Dicke model of 5 + 50 qubits

Qubits with Pauli matrices X, Y, Z form groups of N = 5 and 50, and Σₛ sums over group s. They couple to an untruncated mode through q = a + a† and yₛ = ΣₛXᵢ/√Nₛ. In units of a's quantum,
H = a†a + 0.125Σ₁Zᵢ + 0.5Σ₂Zᵢ + 0.3qy₁ + 0.4qy₂.
Enclose the ground energy E over all spin sectors, and ⟨q²⟩.

Bounds are rounded outwards (lower ones down, upper ones up), and product states' energies are rounded up. Gaps come from the printed numbers.

With |A|² = A†A, a†a = |a − a†|²/4 + q²/4 − 1/2, so the commuting coordinates x = (q, y₁, y₂) have the potential xᵀKx/4, with K = [1, 0.6, 0.8; 0.6, 0, 0; 0.8, 0, 0]. The qubits' splittings are Δ = 0.25, 1. If each group were an oscillator (Holstein–Primakoff), the squared frequencies would be the eigenvalues of diag(1, 0.25, 1)(K + diag(0, 0.25, 1)), so z³ − 2.0625z² + 0.395z + 0.0675 = 0 and z ≈ −0.107, 0.344, 1.83. A negative root means that ⟨X⟩ = 0 is unstable at large N, so there is no estimate. A product state with ⟨X⟩ = 0.961, 0.343, and each mode in its best Gaussian state, gives E ≤ −26.2638. Ritz's method on 2976 permutation-symmetric states about ⟨X⟩ = 0 gives E ≤ −26.3563, a gain of C ≈ 0.0925.

From below, subtract |A|²/4 for one operator A on each mode and each qubit, as if the ground state were a Gaussian in x.
For a: A = (a − a†) + 0.901q + 0.826y₁ + 0.462y₂. Its commutator leaves (0.901 − 1)/2 = −0.0495.
For a qubit of group 1: A = −icY + 0.948(X − y₁/√5) + (0.099q + 0.232y₁ − 0.052y₂)/√5. Its own X has the weight 0.948 + (0.232 − 0.948)/5 = 0.8048, so c = 0.25/0.8048 ≈ 0.310636 makes the commutator supply 0.125Z. In the sum over the group, Σ(X − y/√N)² = N − y² and its cross terms cancel, so the group costs 5(c² + 0.948²)/4 ≤ 1.244.
For a qubit of group 2: A = −icY + 1.034(X − y₂/√50) + (0.42q − 0.4y₁ + 0.923y₂)/√50. Its own X has the weight 1.034 + (0.923 − 1.034)/50 = 1.03178, so c = 1/1.03178 ≈ 0.969199, and the cost is 50(c² + 1.034²)/4 ≤ 25.1063.
Let W's rows be the linear forms in x that end each A. What is left of K is
K + diag(0, 0.948², 1.034²) − WᵀW = [0.001998, 0.000806, 0.001226; 0.000806, 0.002604, −0.000348; 0.001226, −0.000348, 0.001079].
That is positive semidefinite, with the nonzero pivots 0.0020, 0.0023, 1.5e-5, so E ≥ −0.0495 − 1.244 − 25.1063 = −26.3998.

With more digits, and with parts of W left out:
restriction | lower bound | gap/C | time
no x in the mode's A (adiabatic) | −26.764 | 4.4 | 20 ms
W diagonal | −27.230 | 9.4 | 10 ms
no q in the qubits' A | −26.481 | 1.3 | 10 ms
no y in the mode's A | −26.741 | 4.2 | 20 ms
no restriction | −26.3979 | 0.45 | 10 ms

Re-optimized squares give H + 0.05q² ≥ −26.004 and H − 0.01q² ≥ −26.5219. Subtracting E ≤ −26.3563 and dividing shows 7.046 ≤ ⟨q²⟩ ≤ 16.56 in the ground state, where a's vacuum has 1.

With one thing changed, and C taken afresh in each row:
change | product state's ⟨X⟩ | its energy | oscillator estimate | E | gap/C
mode–qubit couplings × 0.25 | 0, 0 | −25.6250000 | −25.6348531 | [−25.6348270, −25.6348242] | 2.9e-4
× 0.5 | 0, 0 | −25.62500 | −25.67031 | [−25.66944, −25.66933] | 0.0025
× 0.75 | 0.611, 0.081 | −25.6422 | unstable | [−25.7703, −25.7645] | 0.047
× 1.5 | 0.998, 0.84 | −34.471 | unstable | [−34.583, −34.512] | 1.7
× 2 | 0.999, 0.95 | −52.916 | unstable | [−52.993, −52.932] | 3.8
each N × 4 | 0.961, 0.343 | −105.055 | unstable | [−105.184, −105.146] | 0.42
each N × 20 | 0.961, 0.343 | −525.276 | unstable | [−525.404, −525.367] | 0.41